A one-dimensional mixture of two Bose gases and two Fermi gases with contact repulsion

Spinless particles fill an infinite line, with ħ = 1, total density 1 and pair potentials λc δ(x − x′). We bound the ground-state energy per particle, E, at λ = 0.05, 0.2, 1 and 10.

Species | Density | Mass | c with A | c with B | c with C | c with D
A (boson) | 0.1 | 1 | 5 | 3 | 0 | 4
B (boson) | 0.2 | 1 | 3 | 4 | 1 | 4
C (fermion) | 0.5 | 1 | 0 | 1 | – | 2
D (fermion) | 0.2 | 0.5 | 4 | 4 | 2 | –

Bounds on E and e(γ) are rounded outwards (lower ones down, upper ones up). Gaps come from the printed numbers.

A Lieb–Liniger gas of density n, inverse mass μ and coupling g has the energy density μn³e(γ)/2, with γ = g/(μn). Here e rises from γ at weak coupling to π²/3, and is enclosed from its integral equation, at the unrounded γ. The lowest state of any symmetry is bosonic, so this is a lower bound for any set of species that share μ and g. Split H into such pieces, where the μ's of those that hold a species add to at most its 1/mass, and the g's of those that hold a pair to at most its λc. The pieces' energies add to a lower bound. Like fermions never meet, so their coupling counts as ∞.

λ | Piece | n | μ | g | γ | e(γ) ≥ | Energy
0.05 | ABD | 0.5 | 0.22 | 0.15 | 1.36 | 0.8053 | 0.01107
0.05 | BCD | 0.9 | 0.017 | 0.05 | 3.27 | 1.420 | 0.00880
0.05 | AD | 0.3 | 0.031 | 0.05 | 5.38 | 1.828 | 0.00077
0.05 | CD | 0.7 | 0.01 | 0.05 | 7.14 | 2.058 | 0.00353
0.05 | A | 0.1 | 0.749 | 0.05 | 0.668 | 0.4645 | 0.00017
0.05 | C | 0.5 | 0.973 | ∞ | ∞ | 3.289 | 0.20001
0.05 | D | 0.2 | 1.722 | ∞ | ∞ | 3.289 | 0.02265
So E ≥ 0.2470.
0.2 | ABD | 0.5 | 0.83 | 0.6 | 1.45 | 0.8399 | 0.0436
0.2 | BCD | 0.9 | 0.068 | 0.2 | 3.27 | 1.420 | 0.0352
0.2 | AD | 0.3 | 0.12 | 0.2 | 5.56 | 1.855 | 0.0030
0.2 | CD | 0.7 | 0.041 | 0.2 | 6.97 | 2.038 | 0.0143
0.2 | A | 0.1 | 0.05 | 0.2 | 40.0 | 2.984 | 0.0001
0.2 | C | 0.5 | 0.891 | ∞ | ∞ | 3.289 | 0.1832
0.2 | D | 0.2 | 0.941 | ∞ | ∞ | 3.289 | 0.0124
So E ≥ 0.291.
1 | ABD | 0.5 | 0.72 | 3 | 8.33 | 2.177 | 0.0980
1 | BCD | 0.9 | 0.276 | 1 | 4.03 | 1.589 | 0.1599
1 | AD | 0.3 | 0.276 | 1 | 12.1 | 2.438 | 0.0091
1 | CD | 0.7 | 0.21 | 1 | 6.80 | 2.019 | 0.0727
1 | A | 0.1 | 0.004 | 1 | 2500 | 3.284 | 7×10⁻⁶
1 | C | 0.5 | 0.514 | ∞ | ∞ | 3.289 | 0.1057
1 | D | 0.2 | 0.518 | ∞ | ∞ | 3.289 | 0.0068
So E ≥ 0.452.
10 | ABD | 0.5 | 0.14 | 12 | 171 | 3.214 | 0.028
10 | BCD | 0.9 | 0.86 | 10 | 12.9 | 2.481 | 0.778
10 | AD | 0.3 | 0.86 | 27.8 | 108 | 3.171 | 0.037
10 | CD | 0.7 | 0.139 | 10 | 103 | 3.165 | 0.075
10 | C | 0.5 | 0.001 | ∞ | ∞ | 3.289 | 0.0002
10 | D | 0.2 | 0.001 | ∞ | ∞ | 3.289 | 0.00001
So E ≥ 0.91. Unused coupling: AA 10.2, AB 18, AD 0.2, BB 18, BD 18.

From above, a group of species shares one Lieb–Liniger wavefunction, with μ averaged over its particles and g over its pairs. Groups that overlap are independent, and add the mean field λc n n′ for each two of their species. Separate domains divide the line; n is then the density inside one, and its energy is weighted by its share.

λ | Group | Domain (share) | n | μ | g | γ | e(γ) ≤ | Energy
0.05 | AB | 1 (1) | 0.3 | 1 | 11/60 | 0.611 | 0.4323 | 0.00584
0.05 | C | 1 (1) | 0.5 | 1 | ∞ | ∞ | 3.290 | 0.20563
0.05 | D | 1 (1) | 0.2 | 2 | ∞ | ∞ | 3.290 | 0.02632
Mean field adds 0.02700, so E ≤ 0.2648.
0.2 | AB | 1 (1) | 0.3 | 1 | 11/15 | 2.44 | 1.1951 | 0.01613
0.2 | C | 1 (1) | 0.5 | 1 | ∞ | ∞ | 3.2899 | 0.20562
0.2 | D | 1 (1) | 0.2 | 2 | ∞ | ∞ | 3.2899 | 0.02632
Mean field adds 0.10800, so E ≤ 0.357.
1 | ABD | 1 (1) | 0.5 | 1.4 | ∞ | ∞ | 3.290 | 0.2879
1 | C | 1 (1) | 0.5 | 1 | ∞ | ∞ | 3.290 | 0.2056
Mean field adds 0.3000, so E ≤ 0.794.
10 | A | 1 (0.53) | 10/53 | 1 | 50 | 265 | 3.241 | 0.006
10 | C | 1 (0.53) | 50/53 | 1 | ∞ | ∞ | 3.290 | 0.732
10 | B | 2 (0.2) | 1 | 1 | 40 | 40.0 | 2.985 | 0.299
10 | D | 3 (0.27) | 20/27 | 2 | ∞ | ∞ | 3.290 | 0.361
So E ≤ 1.40.

Method | λ = 0.05 | λ = 0.2 | λ = 1 | λ = 10
E ≥, pieces of one species (0.09 s per λ) | 0.2350 | 0.239 | 0.244 | 0.24
E ≥, pieces of up to two species (0.08 s) | 0.2419 | 0.270 | 0.380 | 0.61
E ≥, pieces of up to three species (0.1 s) | 0.2470 | 0.291 | 0.452 | 0.91
E ≥, pieces of up to four species (0.1 s) | 0.2470 | 0.291 | 0.452 | 0.91
E ≤, all independent | 0.2651 | 0.360 | 0.845 | 6.25
E ≤, one group | 1.9740 | 1.974 | 1.974 | 1.98
E ≤, all apart | 0.9362 | 1.154 | 1.537 | 1.87
E ≤, best grouping | 0.2648 | 0.357 | 0.794 | 1.40
best gap/upper bound | 6.7% | 18% | 43% | 35%